Moment bounds for a triangle of two-orbital ions with seven electrons

The cluster has six orbitals and seven electrons, with model parameters in eV:
- ions A, B and C: orbitals a and b at ε = 0, with a raised by 0.3; U = 2.5, J = 0.5
Each atom has Σ εᵢnᵢ + U Σ nᵢ↑nᵢ↓, plus Kanamori's (U − 5J/2)nᵢnⱼ − 2J Sᵢ·Sⱼ + J(c†ᵢ↑c†ᵢ↓cⱼ↓cⱼ↑ + h.c.) for each pair of its orbitals. The hopping −t Σσ (c†ᵢσ cⱼσ + h.c.) has t = 0.4 for A(a)–B(a), B(a)–C(a) and A(a)–C(a); t = 0.1 for A(b)–B(b), B(b)–C(b) and A(b)–C(b).

E(S) is this finite model's lowest energy with total spin S, measured from 7.9 eV, the rounded minimum without hopping. Do high-degree operators on single atoms or bilinears between atoms give the better lower bound?

Bounds are rounded outwards (lower ones down, upper ones up, after a tiny safety margin that can shift even round values). Gaps and percentages come from the printed numbers.

Writing n(s) for n electrons with spin s, the interacting atoms have these lowest energies at and near their fillings:
- A, B and C: 1(1/2) at 0; 2(0) at 2.217; 2(1) at 1.3; 3(1/2) at 5.3; 4(0) at 10.6

Without hopping, a lowest state has 2(1) on A, 2(1) on B and 3(1/2) on C, at 1.3 + 1.3 + 5.3. With it, numerical eigenvectors give E(1/2) ≤ −0.4624, E(3/2) ≤ −0.5030 and E(5/2) ≤ −0.4999. For certified lower bounds we minimize ⟨H⟩ over symmetric moments that make ⟨X†Y⟩ positive semidefinite for X and Y in one list for the whole cluster, in a state annihilated by Σnᵢ − 7, by the total Sᶻ − S and S⁺, and by operators that lead to an impossible sector. The list always has 1, c, c† and the bilinears within each atom.

One route adds the bilinears between atoms, which gives the D, Q and G conditions. The other makes each interacting atom's density matrix positive, and adds the spin-½ parts of its cubic operators c†cc and quintic ones c†c†ccc, with adjoints, in which just one orbital, a hopping one, appears an odd number of times. For example, with A's orbitals numbered in order, the commutator of c₁↑ with that atom's energy is 0.3c₁↑ + 2.5n₁↓c₁↑ + n₂↑c₁↑ + 1.5n₂↓c₁↑ − 0.5S⁻₂c₁↓ + 0.5c†₁↓c₂↓c₂↑. Spin dressing adds Sᶻc↑ + S⁻c↓, with an ion's spin and another atom's hopping electron.

constraints | moments for each S | seconds | E(1/2) ≥ | E(3/2) ≥ | E(5/2) ≥ | gap/|E(3/2)|
atomic density matrices | 51, 51, 51 | 0.2 | −1.401 | −1.401 | −0.5001 | 179%
those + cubic | 107, 107, 107 | 0.6 | −0.881 | −0.789 | −0.5001 | 57%
those + cubic + quintic | 227, 227, 227 | 1.1 | −0.864 | −0.747 | −0.5001 | 49%
DQG | 108, 108, 108 | 0.5 | −0.778 | −0.652 | −0.5001 | 30%
DQG + atomic density matrices | 113, 113, 113 | 1.0 | −0.692 | −0.5801 | −0.5001 | 15%
both routes | 273, 273, 273 | 1.5 | −0.670 | −0.5584 | −0.5001 | 11%
both + spin dressing | 343, 343, 343 | 2.3 | −0.618 | −0.5453 | −0.5001 | 8.4%

For the quartet, which hopping takes down to −0.503 eV, the atomic route leaves 1.6 times the gap that DQG does. The trial states put the sextet 3.1 meV above the quartet, and the table proves at least 2.9 meV. These are some uncertified optimal moments for S = 3/2, each rounded on its own, where a hop is Σσ (c†c + h.c.).

mean of | first row | with cubic | DQG | last row | trial state, symmetrized
electrons in A(a) | 1.000 | 1.097 | 1.121 | 1.032 | 1.005
electrons in A(b) | 1.333 | 1.236 | 1.213 | 1.302 | 1.328
spin squared on A | 1.583 | 1.486 | 1.485 | 1.426 | 1.431
hop A(a)–B(a) | 1.000 | 0.763 | 0.524 | 0.635 | 0.602
hop A(b)–B(b) | 0.667 | 0.477 | 0.367 | 0.463 | 0.454
spin product of A and B | −0.167 | −0.118 | −0.118 | −0.088 | −0.091

Scaling every hopping changes the comparison as follows, leaving out S = 5/2 (within 1 meV throughout).

S | factor | E(S) ≤ | with cubic | gap | DQG | gap
1/2 | 0.25 | −0.0493 | −0.1118 | 127% | −0.284 | 476%
1/2 | 0.5 | −0.1460 | −0.332 | 127% | −0.416 | 185%
1/2 | 2 | −1.4136 | −2.107 | 49% | −1.757 | 24%
1/2 | 4 | −4.4175 | −4.865 | 10% | −4.586 | 3.8%
3/2 | 0.25 | −0.0560 | −0.0997 | 78% | −0.255 | 355%
3/2 | 0.5 | −0.1564 | −0.291 | 86% | −0.346 | 121%
3/2 | 2 | −1.5431 | −1.925 | 25% | −1.6066 | 4.1%
3/2 | 4 | −4.0497 | −4.400 | 8.7% | −4.0808 | 0.77%